A moment bootstrap for the Hubbard model with correlated hopping on the anisotropic triangular lattice at n = 1

Spin-½ electrons move on an infinite two-dimensional lattice. The bond vectors, in the lattice basis, are of two types:
  α (sides): (1,0), (0,1), with t = 1, κ = −0.5
  β (one diagonal): (1,1), with t = 0.8, κ = −0.4
Each site has six bonds.

  H = Σ_bonds [−t T_ij + κ(X_ij + X_ji)] + Σ_sites U d_i,

with T_ij = Σ_σ (c†_iσ c_jσ + h.c.), n_i = n_i↑ + n_i↓, d_i = n_i↑ n_i↓ and X_ij = Σ_σ (c†_iσ c_jσ + h.c.) n_i,−σ. Here U = 16. There is n = 1 electron per site, and e is the ground-state energy per site. Which families of operators raise the lower bound on e most?

Bounds on e are rounded outwards (lower ones down, upper ones up). Gaps and percentages come from the rounded bounds.

For any operators O_a, the matrix ⟨O_a† O_b⟩ is positive semidefinite. The expectation values (moments) of a ground state averaged over the symmetries of H obey this. So the least energy of all symmetric moments that do, and that have the given density, is a lower bound, which a sum of squares certifies. Sites are named by position, so 10 is the site at (1,0). The equation of motion
  [c↑(11), H] = −0.8 [c↑(00) + c↑(22)] − 0.4 n↓(00) c↑(00) − [c↑(01) + c↑(10) + c↑(12) + c↑(21)] − 0.5 n↓(01) c↑(01) − 0.5 n↓(10) c↑(10) + 16 n↓(11) c↑(11) − 0.5 n↓(12) c↑(12) − 0.5 n↓(21) c↑(21) − 0.4 n↓(22) c↑(22) − 0.4 [c†↓(00) + c†↓(22)] c↓(11) c↑(11) − 0.2 n(11) [c↑(00) + c↑(22)] + 0.4(S(11)·σ [c(00) + c(22)])↑ − 0.5 [c†↓(01) + c†↓(10) + c†↓(12) + c†↓(21)] c↓(11) c↑(11) − 0.25 n(11) [c↑(01) + c↑(10) + c↑(12) + c↑(21)] + 0.5(S(11)·σ [c(01) + c(10) + c(12) + c(21)])↑
suggests which O to try, with S_i the spin at i and σ the Pauli matrices.

Positive density matrices on single bonds, kept throughout, give e ≥ −5.3038. At that optimum the amplitudes g = ⟨c†_i↑ c_j↑⟩ around a site have Σg² = 6 × 0.4514² ≈ 1.223, above Pauli's limit ⟨n↑⟩(1 − ⟨n↑⟩) = 0.500 × 0.500 ≈ 0.250. Operators are taken from windows: those of radius 0 and 1, counted in bonds, around the sites 00 01 02 11 12 hold 5 and 16 sites. Taking as O every c_i and c†_i in the largest window gives −2.7101. That optimum has Σg² = 6 × 0.1767² ≈ 0.187. The site is empty, spin up, spin down or doubly occupied with probabilities 0.016, 0.484, 0.484 and 0.016, for which Cauchy–Schwarz allows 0.484(√0.016 + √0.016)² ≈ 0.031, so no state has these moments. Adding b_iσ = (2n_i,−σ − 1)c_iσ gives −1.3173.

Upper bounds come from trial states. Uncorrelated sites, filled at random so as to minimize just the on-site terms, have energy 0. A Hartree–Fock state in a doubled cell (local spins up to 0.47, hardly any net spin) gives e ≤ −0.5637. Separate strips holding 5/6 of the bonds, in matrix-product states of bond dimension 120, give e ≤ −0.5792. A gap is the distance from a lower bound to −0.5792, relative to the energy 0.5792 gained over the uncorrelated sites.

Each round now tries every remaining family and keeps the best. One-site operators fill the window of radius 1, and the others that of radius 0, which has 7 bonds. Here a pair i, j is a bond; a triple i, j, k is any three connected sites; l is two bonds from i; ñ_i = n_i − 1. Adjoints and all spin components are included. The 4-site ρ is the density matrix of the sites 00 01 10 11. A ground state also has ⟨[H, O]⟩ = 0, which is tried for number-conserving O of low degree whose equation needs no new moments. Each entry is the rise of the rounded lower bound, in percent of the distance 0.7381 from −1.3173 to the upper bound, and 0 stands for anything under 0.05.
family | new moments at first | round 1 | round 2 | round 3 | round 4
{n_i, n_i², S_i, c†_i c_j} | 155 | 0 | 0 | 0 | 0
{c_i c_i, c_i c_j} | 58 | 0 | 0 | 0 | 0
ñ_i c_j | 113 | 5.0 | 1.8 | 0.8 | 0.7
S_i c_j | 131 | 38.7 | kept | kept | kept
c†_i c_j c_j | 117 | 1.3 | 1.0 | 0.6 | 0.4
S_i S_j | 22 | 0 | 0 | 0 | 0
S_i b_j | 131 | 18.1 | 7.7 | kept | kept
c†_i c_j c_k | 795 | 1.4 | 2.3 | 1.4 | 1.2
c†_i c_l | 19 | 0 | 0 | 0 | 0
ñ_i c_l | 99 | 0 | 0 | 0 | 0.1
S_i c_l | 103 | 0.1 | 3.5 | 2.3 | kept
4-site ρ | 283 | 11.2 | 1.4 | 1.7 | 1.0
⟨[H, O]⟩ = 0 | 0 | no equations | no equations | no equations | no equations
Once S_i c_j is in, the gain from S_i c_l grows from 0.1% to 3.5%. Most of what 4-site ρ offered in round 1 is also supplied by S_i c_j.

In the ladder each row adds to those above it. The last columns are some uncertified means at one optimum. Sums and limits use their unrounded values.
added | moments | largest matrix | seconds for this solve alone | lower bound | gap | d_i | T_ij on α | X_ij on α | T_ij on β | X_ij on β | Σg² | its Cauchy–Schwarz limit
bonds only | 18 | 4 | <0.1 | −5.3038 | 816% | 0.143 | 1.806 | 0.903 | 1.806 | 0.903 | 1.223 | 0.204
c_i | 33 | 16 | <0.1 | −2.7101 | 368% | 0.016 | 0.707 | 0.353 | 0.707 | 0.353 | 0.187 | 0.031
b_i | 63 | 32 | <0.1 | −1.3173 | 127% | 0.058 | 0.508 | 0.328 | 0.425 | 0.293 | 0.087 | 0.103
S_i c_j | 194 | 46 | 0.1 | −1.0315 | 78% | 0.057 | 0.487 | 0.256 | 0.353 | 0.211 | 0.075 | 0.101
S_i b_j | 379 | 60 | 0.3 | −0.9747 | 68% | 0.059 | 0.487 | 0.256 | 0.332 | 0.203 | 0.073 | 0.104
S_i c_l | 499 | 66 | 0.5 | −0.9580 | 65% | 0.058 | 0.476 | 0.251 | 0.339 | 0.206 | 0.071 | 0.103
c†_i c_j c_k | 1519 | 114 | 5 | −0.9493 | 64% | 0.058 | 0.476 | 0.250 | 0.336 | 0.201 | 0.071 | 0.103
all the others at once | 2169 | 148 | 12 | −0.9320 | 61% | 0.056 | 0.468 | 0.244 | 0.314 | 0.186 | 0.067 | 0.099
A spin with six neighbours has Σ_j S_i·S_j ≥ −2. In the row 'b_i', a site holds a spin with probability 0.884, which allows −1.768, yet the sum is −3.010. The later rows respect this to 0.01.

From the bound −0.9493 after round 4, leaving out c_i costs 0.8074; b_i costs 0.7214; S_i c_j costs 0.2128; S_i b_j costs 0.0449; S_i c_l costs 0.0151; c†_i c_j c_k costs 0.0087.

The gap 0.3528 of the best bound splits among the terms of H by the difference of their uncertified means:
term | coefficient per site | mean in the bound | in the best trial state | part of the gap
d_i | 16 | 0.05570 | 0.03205 | −0.378
T_ij on α bonds | −2 | 0.46763 | 0.34455 | 0.246
X_ij on α bonds | −2 | 0.24383 | 0.17358 | 0.141
T_ij on β bonds | −0.8 | 0.31405 | 0.03148 | 0.226
X_ij on β bonds | −0.8 | 0.18625 | 0.03824 | 0.118

Result: −0.9320 ≤ e ≤ −0.5792, a gap of 61%. The best mean-field energy found, −0.5637, is too high by 0.0155 to 0.3683.